Gap of an XYZ ferromagnet at its factorizing field on the square bilayer

Spins ½ sit on the square bilayer (each site has 4 in-plane bonds and 1 interlayer bond). H sums a term h over the bonds: P + 2Q, where P projects on |↑↑⟩ − 3|↓↓⟩ and Q on the singlet. Bound the least nonzero level Δ in the limit of large tori.

All bounds are rounded outwards (lower ones down, upper ones up). The percentage width comes from the printed bounds.

In Pauli matrices, h = 3/4 − (13/20)XX′ − (7/20)YY′ − (1/4)ZZ′ − (1/5)(Z + Z′). The two uniform products of |↑⟩ ± (√3/3)|↓⟩ have zero energy, and overlap by 1/2 per site.

Upper bounds. Call one ground state's spin 0 and the orthogonal spin 1. Then h gives 01 the energy 13/10 and 11 the energy 2/5, with amplitude −7/10 for 01 ↔ 10 and −√3/5 for 01 ↔ 11. Waves of a few flips become orthogonal to both ground states on large tori. One flip spread evenly over all sites costs 5 × 3/5 = 3. The normalized uniform waves of one flip, two on in-plane bonds and two on interlayer bonds have the matrix [[3,−2√6/5,−√6/5], [−2√6/5,54/5,0], [−√6/5,0,54/5]], whose lowest level gives Δ ≤ 2.85. Bloch waves of all configurations within 1, 2, 3, 4 moves of one flip (7, 39, 247, 1619 per cell, 0.5 s) give 2.85, 2.82, 2.81, 2.80, and 95.7% of the best one's weight is on single flips.

Lower bounds come from H² ≥ γH. In H², products of disjoint bonds are ≥ 0, and adjacent ones obey {h,h′} ≥ −c(h + h′), with c set by the worse parity sector of three spins:
on ↓↑↑, ↑↓↑, ↑↑↓, ↓↓↓: h + h′ = [[11,−10,0,−3], [−10,20,−10,0], [0,−10,11,−3], [−3,0,−3,18]]/10, {h,h′} = [[20,−110,109,−57], [−110,200,−110,60], [109,−110,20,−57], [−57,60,−57,162]]/100, c = 89/110
Also h ≤ h² ≤ 2h. So each bond is left with γ = 1 − 8 × 89/110 ≈ −5.5, which proves nothing.

Knabe's argument squares the star of bonds at each site, which counts each adjacent pair once and each h² twice. The star of 5 has gap ≥ 0.662. Then each bond is left with γ = 0.662 + 0.662 − 2 ≈ −0.68, which proves nothing.
The squares of bonds have gap ≥ 0.932 (a root of 25x³ − 275x² + 818x − 544). Square each instead, correct the count of h², and pay c for the adjacent pairs left over. Then the weakest bonds, the in-plane ones, are left with γ = 3 × 0.932 − 4 − 2 × 89/110 ≈ −2.8, which proves nothing.

A semidefinite program instead splits H² − γH, sharing out its nearby products and each P and Q among clusters so that every cluster's operator is ≥ 0:
clusters added | shapes so far | unknown weights | Δ ≥ | seconds
three connected sites | 3 | 8 | fails (≈ −4.6) | 0.01
a site with its neighbours and all their mutual bonds | 4 | 15 | 0.179 | 0.04
loops of 4 sites | 6 | 26 | 0.573 | 0.05
all connected sets of 4 | 16 | 95 | 0.573 | 0.1
all connected sets of 5 | 51 | 533 | 0.892 | 1
two loops with a common bond, up to 7 sites | 55 | 598 | 1.46 | 1
Without the products of disjoint bonds, the last row would give 0.179.

So 1.46 ≤ Δ ≤ 2.80, a width of 48% of the upper bound.